A strict-correlation bound on the ground state of four electrons hopping on 10 sites of a kagome lattice

A finite lattice model has four spin-½ electrons, at most two per site. Along two unit vectors at 60°, the sites are A (3,0), B (3,1), C (4,1), D (5,1), E (3,2), F (0,3), G (1,3), H (2,3), J (3,3), K (3,4):

     A
      B C D
       E
  F G H J
         K

The softened Coulomb pair energy 240/(r + 2) is rounded to w = 80, 64, 60, 52, 48, 44, 43, 40, 38 at squared distances r² = 1, 3, 4, 7, 9, 12, 13, 16, 19. A pair on one site has w = 120. A trap 8r² around E gives the rounded site energies v = A 32, B 8, C 8, D 24, E 0, F 56, G 24, H 8, J 8, K 32. With n_i counting the particles on site i, the Hamiltonian is Ĥ = T + Σ v_i n_i + W, where W is the total repulsion and T hops with amplitude −t = −10 along the bonds AB, BC, BE, CD, CE, EH, EJ, FG, GH, HJ, JK. E₀ is its lowest eigenvalue.

Bounds are rounded outwards (lower ones down, upper ones up). Gaps come from the printed numbers.

The pair energies are
    A   B   C   D   E   F   G   H   J   K
A 120  80  64  52  60  48  52  52  48  40
B     120  80  60  80  52  60  64  60  48
C         120  80  80  44  52  60  64  52
D             120  64  38  44  52  60  52
E                 120  52  64  80  80  60
F                     120  80  60  48  43
G                         120  80  60  52
H                             120  80  64
J                                 120  80
K                                     120

Upper bounds. Without hopping, a best configuration (list of occupied sites) is ADGJ, with repulsion 52 + 52 + 48 + 44 + 60 + 60 = 316 and site energy 88, so E₀ ≤ 404. A trial vector from diagonalizing 2025 states of least |S_z| gives E₀ ≤ 353.45, with ⟨n⟩ = A 0.36, B 0.48, C 0.46, D 0.51, E 0.26, F 0.19, G 0.56, H 0.30, J 0.46, K 0.42. Gaps are relative to the 50.55 that hopping gains.

Lower bounds. For any potential u, Ĥ = (T + Σ (v_i + u_i) n_i) + (W − Σ u_i n_i). The first part describes free fermions, and is at least the sum of its lowest filled levels, which are rounded down here. The second is classical, and is at least its minimum over the 615 configurations.
1. Take u = 0. The filled levels sum to −2·22.12 − 2·5.13 = −54.50. The classical minimum is 273, at ADFK. So E₀ ≥ 218.50 (gap 267%).
2. Take u = −v, which leaves bare hopping. The filled levels sum to −2·28.00 − 2·16.81 = −89.62. The classical minimum is 316 + 88 = 404, at ADGJ (tied with ADGK and BDGK). So E₀ ≥ 314.38 (gap 77%).
3. Take the mean field of the trial occupations, Σ_{j≠i} w_ij ⟨n_j⟩ + 60⟨n_i⟩, rounded and shifted: u = (14, 46, 47, 18, 67, 0, 23, 52, 45, 12). The filled levels sum to 2·28.37 + 2·34.28 = 125.30. The classical minimum is 331 − 126 = 205, at CEFK. So E₀ ≥ 330.30 (gap 46%).
4. Maximize over u, which is Kohn–Sham theory with the strictly correlated functional, and round: u = (18, 54, 55, 24, 75, 0, 29, 58, 52, 16). The filled levels sum to 2·35.10 + 2·40.10 = 150.40. The classical minimum is 368 − 183 = 185, at ACHJ (tied with ACHK, ADEH, BCHK, BDGJ, CEFK and CEGK). So E₀ ≥ 335.40 (gap 36%).

Before u is rounded, mixtures of the free ground states and of the classical minima share one density, A 0.33, B 0.47, C 0.49, D 0.51, E 0.27, F 0.17, G 0.47, H 0.36, J 0.49, K 0.44 (uncertified). The determinant of the filled levels is itself a trial state, with energy at most 375.2. The gap of 18.05 has two sources: the trial vector lies 6.98 above step 4's sum of levels and 11.07 above its classical minimum. Eight of the vector's likeliest configurations are
configuration | repulsion W | Σu | W − Σu above its minimum | probability
BDGJ | 60 + 60 + 60 + 44 + 60 + 60 = 344 | 159 | 0 | 0.060
BDGK | 60 + 60 + 48 + 44 + 52 + 52 = 316 | 123 | 8 | 0.046
ADGJ | 52 + 52 + 48 + 44 + 60 + 60 = 316 | 123 | 8 | 0.042
BCGK | 80 + 60 + 48 + 52 + 52 + 52 = 344 | 154 | 5 | 0.041
BCGJ | 80 + 60 + 60 + 52 + 64 + 60 = 376 | 190 | 1 | 0.038
ACGJ | 64 + 52 + 48 + 52 + 64 + 60 = 340 | 154 | 1 | 0.035
ACGK | 64 + 52 + 40 + 52 + 52 + 52 = 312 | 118 | 9 | 0.029
ADGK | 52 + 52 + 40 + 44 + 52 + 52 = 292 | 87 | 20 | 0.024

Changing the hopping, with u optimized anew and each gap relative to that hopping's gain:
t | E₀ ≥, with u = 0 | E₀ ≥, best u | E₀ ≤ | gap
2 | 280.5 | 395.13 | 398.79 | 70%
5 | 259.1 | 374.22 | 385.21 | 58%
10 | 218.5 | 335.40 | 353.45 | 36%
15 | 176.0 | 294.08 | 315.66 | 24%
50 | −132.3 | −13.20 | 15.21 | 7.3%
200 | −1473.1 | −1355.12 | −1323.75 | 1.8%